Casimir inequalities for the spin-(5/2, 1, ½) Heisenberg trimerized chain

Each cell n ∈ ℤ has spins aₙ, bₙ and cₙ of lengths 5/2, 1 and ½ (ħ = 1), and

H = Σₙ [2 (aₙ·bₙ + bₙ·cₙ) + cₙ·aₙ₊₁].

Bound the ground-state energy per cell, e, in exact rationals by adding angular momenta.

Bounds and percentage ranges are rounded outwards (lower ends down, upper ends up). The gap and percentages come from the printed bounds.

Averaged over n, let x = ⟨aₙ·bₙ⟩, y = ⟨bₙ·cₙ⟩ and z = ⟨cₙ·aₙ₊₁⟩, so that e = 2x + 2y + z. A block here is two groups of spins, with one coupling inside each and one between them. The pairs in a group of total length A add up to [A(A + 1) − Σs(s + 1)]/2, and groups of lengths A ≥ B have a scalar product in [−B(A + 1), AB]. A block's lowest level is a linear inequality on the means, and a linear program combines these.

Single bonds give x ≥ −7/2, y ≥ −1 and z ≥ −7/4, so e ≥ −7 − 2 − 7/4 = −43/4 = −10.75.

Blocks of three spins:
- b₁·(a₁ + c₁) ≥ −1×(3 + 1), so x + y ≥ −4 (the last optimum had −9/2).
- c₁·(b₁ + a₂) ≥ −½×(7/2 + 1), so y + z ≥ −9/4 (was −11/4).
Then e = x + (x + y) + (y + z) ≥ −7/2 − 4 − 9/4 = −39/4 = −9.75. An optimal point is x = −7/2, y = −1/2, z = −7/4. Such blocks of four, five or six gain nothing in x, y and z alone.

All two-group blocks of up to six among seven consecutive spins (ordered a₁, b₁, c₁, a₂, …), with 18 unknowns, stay at −39/4.

From above, take products of blocks in which two groups at full length are coupled to their least total spin. The projection theorem gives the moments, and a bond between blocks has their product. Periods of 1, 2 and 3 cells were searched.
- Single spins, repeated every two cells: point a₁, c₁, b₂ up and b₁, a₂, c₂ down. Then x = −5/2, y = −1/2 and z = −5/4, so e ≤ −29/4 = −7.25.
- Pairs, repeated every two cells: couple a₁ with b₁ to total spin 3/2, pointing up, so that ⟨a₁·b₁⟩ = −7/2, ⟨aᶻ₁⟩ = 21/10 and ⟨bᶻ₁⟩ = −3/5; likewise a₂ with b₂, pointing down; point c₁ up and c₂ down. Then x = −7/2, y = −3/10 and z = −21/20, so e ≤ −173/20 = −8.65.
- Up to five spins, repeated every two cells: couple a₂ with c₁ + b₂ (spin 3/2) to total spin 1, pointing down, so that ⟨c₁·a₂⟩ = −7/4, ⟨a₂·b₂⟩ = −7/2, ⟨aᶻ₂⟩ = −7/4, ⟨cᶻ₁⟩ = 1/4 and ⟨bᶻ₂⟩ = 1/2; likewise a₃ with c₂ + b₃, pointing up. Then x = −7/2, y = −1/8 and z = −7/4, so e ≤ −9.

Numerically, locally translation-invariant density matrices on 7 spins certify e ≥ −9.502 (4 s for the best cluster tried), and a matrix-product state of bond dimension 32 certifies e ≤ −9.460 (3 s). The gap between the rational bounds −39/4 and −9 is 0.750, about 7.9% of |e| ≈ 9.460. By the numerical bounds, the rational lower bound's own error is 33 to 39% of that gap.

The matrix-product state has x = −3.409, y = −0.519 and z = −1.605 (uncertified). Its excess over −39/4 is the sum of each inequality's slack times its multiplier:

inequality | slack | multiplier | product
x ≥ −7/2 | 0.091 | 1 | 0.091
x + y ≥ −4 | 0.072 | 1 | 0.072
y + z ≥ −9/4 | 0.126 | 1 | 0.126

These products, from the rounded means, add up to 0.289.